Random isotopes in a harmonic sawtooth chain: the zero-point energy

Atoms of mass 1 on the infinite sawtooth chain (a base chain of A sites, with a tip B joined to both ends of each base bond) have one displacement x each. An A site (1/2 of all) has 2 tip bonds and 2 base bonds, and a B site has 2 tip bonds. A bond costs ½K(x_i − x_j)², with K = 1 (tip) and 1 (base). Independently, with probability 3/4, each B atom has its mass multiplied by 1/9.
Bound the quantum ground-state energy per atom, e, with ħ = 1.

Bounds and ranges, including those in percent, are rounded outwards (lower ends down, upper ends up). Gaps and other percentages come from the printed bounds.

Let ξ = 1 or 9 be the factor on a B atom's inverse mass, so that ξ_k = ⟨ξᵏ⟩ = 7, 61, 547, 4921. With D the force-constant matrix in mass-weighted coordinates, e = ½ tr √D per atom. This is 0.793550 to 0.793587 if every ξ = 1, and 1.474112 to 1.474183 if every ξ = 9. It is jointly concave in the ξ's and, as a trace norm, jointly convex in their square roots. By Jensen's inequality, the uniform crystal with ξ = 7 gives e ≤ 1.35141, and that with ξ = 25/4 = ⟨√ξ⟩² gives e ≥ 1.30097. With Φ the force constants, D has the spectrum of D′ = √Φ M⁻¹ √Φ, which is linear in the ξ's. Raising one ξ lowers D′^(−1/2), and with it the slope of e in any other, so e is also concave in the probability. Two pure domains thus give e ≥ 1/4 × 0.793550 + 3/4 × 1.474112 ≥ 1.30397.

At most μ₀ = 1 mode per atom can have ω > 0. The moments μ_k = tr Dᵏ per atom are sums over closed walks on the atoms. Staying has the weight 4/m on A and 2/m on B, and stepping along a bond −K/m. Using one B atom j times brings a factor ξ_j:
μ₁ = 2 + ξ₁ = 9
μ₂ = 9 + 2ξ₁ + 2ξ₂ = 145
μ₃ = 44 + 9ξ₁ + 6ξ₂ + 4ξ₃ = 2661
μ₄ = 227 + 40ξ₁ + 28ξ₂ + 2ξ₁² + 16ξ₃ + 8ξ₄ = 50433

Now 2e sums ω over the modes, and μ_k sums ω²ᵏ. By Hölder's inequality, e ≤ ½√(μ₀μ₁) ≤ 1.5000 and e ≥ ½√(μ₁³/μ₂) ≥ 1.1211. Polynomials that are nonnegative for ω ≥ 0 and have no odd power beyond ω, summed over the modes, do better:
(ω − 1.5)²(ω − 4.5)²(ω² + 12ω + 42.75) = ω⁶ − 51.75ω⁴ + 1189.6875ω² − 2916ω + 1947.796875 ≥ 0, so 5832e ≤ 1947.796875μ₀ + 1189.6875μ₁ − 51.75μ₂ + μ₃, or e ≤ 1.3396.
ω(ω − 3)²(ω − 4)²(61ω³ + 854ω² + 4309ω + 8232) = 61ω⁸ − 3194ω⁶ + 64621ω⁴ − 762480ω² + 1185408ω ≥ 0, so 2370816e ≥ 762480μ₁ − 64621μ₂ + 3194μ₃ − 61μ₄, or e ≥ 1.2295.

Such polynomials with n double roots need the moments up to μ_2n, and the best roots are Gauss nodes. The moments are exact, from an expansion in the fluctuations of ξ with the listed number of terms.
n | μ_2n/μ_(2n−1) | terms | e ≥ | e ≤ | gap/upper bound | seconds from n − 1 to n
2 | 19.0 | 35 | 1.266 | 1.338 | 5.4% | 0.003
3 | 19.2 | 77 | 1.279 | 1.318 | 3.0% | 0.003
4 | 19.2 | 158 | 1.2923 | 1.3129 | 1.6% | 0.003
5 | 19.3 | 310 | 1.2965 | 1.3087 | 0.93% | 0.004
6 | 19.3 | 592 | 1.2983 | 1.3079 | 0.73% | 0.006
8 | 19.4 | 1957 | 1.3008 | 1.3061 | 0.41% | 0.01
10 | 19.4 | 5918 | 1.3022 | 1.3054 | 0.25% | 0.02
12 | 19.5 | 17117 | 1.30289 | 1.30502 | 0.16% | 0.07
14 | 19.5 | 48070 | 1.30321 | 1.30483 | 0.12% | 0.2
16 | 19.6 | 132301 | 1.30344 | 1.30470 | 0.097% | 0.6
The moments haven't caught up with the lower bound from uniform crystals, and 1.30397 ≤ e ≤ 1.30470.

The random mixture lies at most 0.056% above two pure domains. At other probabilities, with n = 15 or the domains for the lower bound:
probability | μ₁ | μ₂ | e ≥ | e ≤ | excess over domains
0.1 | 3.8 | 30.6 | 0.86160 (domains) | 0.86231 | at most 0.082%
0.25 | 5 | 57 | 0.96369 (domains) | 0.96450 | at most 0.084%
0.5 | 7 | 101 | 1.13383 (domains) | 1.13470 | at most 0.077%
0.9 | 10.2 | 171.4 | 1.40605 (domains) | 1.40667 | at most 0.044%